Bounds from concavity in the extended Hubbard model on a chain with four-rings and four sites per cell at n = 3/8

Spin-½ electrons move on an infinite one-dimensional lattice with sites A, B, C and D in each cell. Each cell's bonds, with the far end's cell offset in brackets, are of four types:
  α: A–B
  β: B–D
  γ: C–D
  δ: A–B(1), B–A(1)
Coordination numbers are 3 for A, 4 for B, 1 for C, and 2 for D.

  H = Σ_bonds [−t T_ij + V n_i n_j] + Σ_sites U d_i,

with T_ij = Σ_σ (c†_iσ c_jσ + h.c.), n_i = n_i↑ + n_i↓ and d_i = n_i↑ n_i↓. Here t = 1, V = 3 and U = 2. There are n = 3/8 electrons per site, or 3/2 per cell, and e is the ground-state energy per site. What do energy bounds at other values of U prove about w = ⟨∂H/∂U⟩ per site, in any ground state at U = 2?

Bounds on e and w are rounded outwards (lower ones down, upper ones up). Gaps come from the printed numbers.

Here w = 0.25⟨d_i on A⟩ + 0.25⟨d_i on B⟩ + 0.25⟨d_i on C⟩ + 0.25⟨d_i on D⟩, averaged over equivalent terms. The ground state at U = 2 is a trial state at any other U, so e(U) ≤ e(2) + (U − 2)w. A lower bound at a larger U therefore limits w from below, and one at a smaller U from above.

Lower bounds come from Anderson's argument. In a symmetry-averaged state equivalent terms have equal means, so one cell of H − μ Σ n_i has the same mean as any cluster operator h with the same total coefficient for each type of term. That mean is at least the lowest level of h over all particle numbers, or the sum of these if several clusters share h. The coefficients are optimized on the sites A0 B0 C0 D0 (I) and A0 B0 A1 B1 (II), and then on A0 B0 A1 B1 C1 D1 A2 B2, there with T_ij and S_i·S_j allowed on further pairs (S_i the spin at i), in 6 s a point. Sites are named by position, so B1 is site B of cell 1. Upper bounds are from matrix-product states of bond dimension up to 56. The gap between the two is given relative to the energy that the upper bound gains over uncorrelated sites, filled at random so as to minimize just the on-site terms.

At U = 2, with sites numbered from 1 as listed, the coefficients on four sites, at μ = −0.86, round to
  h on I = −0.29 T_12 − T_24 − T_34 + 0.26 d_1 + 0.91 d_2 + 2 d_3 + 2 d_4 + 0.64 n_1 n_2 + 3 n_2 n_4 + 3 n_3 n_4 − 0.11 n_1 − 0.05 n_2 + 0.86 n_3 + 0.86 n_4.
  h on II = −0.71(T_12 + T_34)/2 − 2(T_14 + T_23)/2 + 1.74(d_1 + d_3)/2 + 1.09(d_2 + d_4)/2 + 2.36(n_1 n_2 + n_3 n_4)/2 + 6(n_1 n_4 + n_2 n_3)/2 + 0.97(n_1 + n_3)/2 + 0.91(n_2 + n_4)/2.
With 0, 1, 2, … electrons the lowest levels are about 0.00, −0.948, −0.943, −0.54, 0.93, 3.64, 6.60, 19.69, 34.85 on I; 0.00, −0.885, −0.884, 0.51, 1.99, 10.46, 19.10, 29.13, 40.03 on II. The proved minima give e ≥ [−0.9477 − 0.8851 − 0.86 × 1.5]/4 ≥ −0.781. A separate certificate, not shown, has less rounded coefficients, and its own minima over all particle numbers give −0.780.

At U = 4, the coefficients on four sites, at μ = −0.63, round to
  h on I = −0.31 T_12 − T_24 − T_34 + 0.56 d_1 + 1.7 d_2 + 4 d_3 + 4 d_4 + 0.63 n_1 n_2 + 3 n_2 n_4 + 3 n_3 n_4 − 0.13 n_1 − 0.19 n_2 + 0.63 n_3 + 0.63 n_4.
  h on II = −0.69(T_12 + T_34)/2 − 2(T_14 + T_23)/2 + 3.44(d_1 + d_3)/2 + 2.3(d_2 + d_4)/2 + 2.37(n_1 n_2 + n_3 n_4)/2 + 6(n_1 n_4 + n_2 n_3)/2 + 0.76(n_1 + n_3)/2 + 0.82(n_2 + n_4)/2.
The levels are about 0.00, −1.128, −1.133, −0.56, 1.04, 4.10, 8.74, 21.75, 38.66 on I; 0.00, −0.950, −0.950, 0.83, 2.89, 11.31, 20.15, 30.81, 42.38 on II. The proved minima give e ≥ [−1.1328 − 0.9501 − 0.63 × 1.5]/4 ≥ −0.757.

The table's other lower bounds, including all those on 8 sites, come from separate certificates that are not shown. Unless stated otherwise, what follows uses the better lower bound in each row.
U | lower bound, 4 sites | lower bound, 8 sites | upper bound | uncorrelated sites | gap
0 | −0.829 | −0.638 | – | – | –
0.5 | −0.813 | −0.623 | – | – | –
1 | −0.800 | −0.612 | −0.540 | 0.527 | 6.7%
1.5 | −0.789 | −0.604 | – | – | –
2 | −0.780 | −0.598 | −0.529 | 0.527 | 6.5%
3 | −0.766 | −0.588 | – | – | –
4 | −0.757 | −0.581 | −0.513 | 0.527 | 6.5%
6 | −0.744 | −0.572 | – | – | –
8 | −0.737 | −0.566 | – | – | –

The chords from U = 2 are:
  to 0: w ≤ (−0.529 + 0.638)/2 ≤ 0.055
  to 0.5: w ≤ (−0.529 + 0.623)/1.5 ≤ 0.063
  to 1: w ≤ (−0.529 + 0.612) ≤ 0.083
  to 1.5: w ≤ (−0.529 + 0.604)/0.5 ≤ 0.150
  to 3: w ≥ (−0.588 + 0.529) ≥ −0.059
  to 4: w ≥ (−0.581 + 0.529)/2 ≥ −0.026
  to 6: w ≥ (−0.572 + 0.529)/4 ≥ −0.011
  to 8: w ≥ (−0.566 + 0.529)/6 ≥ −0.007
So −0.007 ≤ w ≤ 0.055, from U = 8 and 0. The trial state has 0.009 (uncertified). With four sites the range is −0.035 to 0.150. The short chord to 3 is not the best, and over so small a step the gap 0.069 amounts to 0.069 in w. The lower limit adds nothing to the obvious w ≥ 0.

At U = 1 the best chords go to 8 and 0: w ≥ (−0.566 + 0.540)/7 ≥ −0.004 and w ≤ (−0.540 + 0.638) ≤ 0.098, against 0.015 in the trial state.
At U = 4 the best chords go to 8 and 0: w ≥ (−0.566 + 0.513)/4 ≥ −0.014 and w ≤ (−0.513 + 0.638)/4 ≤ 0.032, against 0.004 in the trial state.
These two ranges overlap, so they do not prove that w changes at all. Concavity also fills in the table: e(2.5) is at least the average of −0.598 and −0.588, so at least −0.593, and at most −0.529 + 0.5 × (0.055) ≤ −0.501.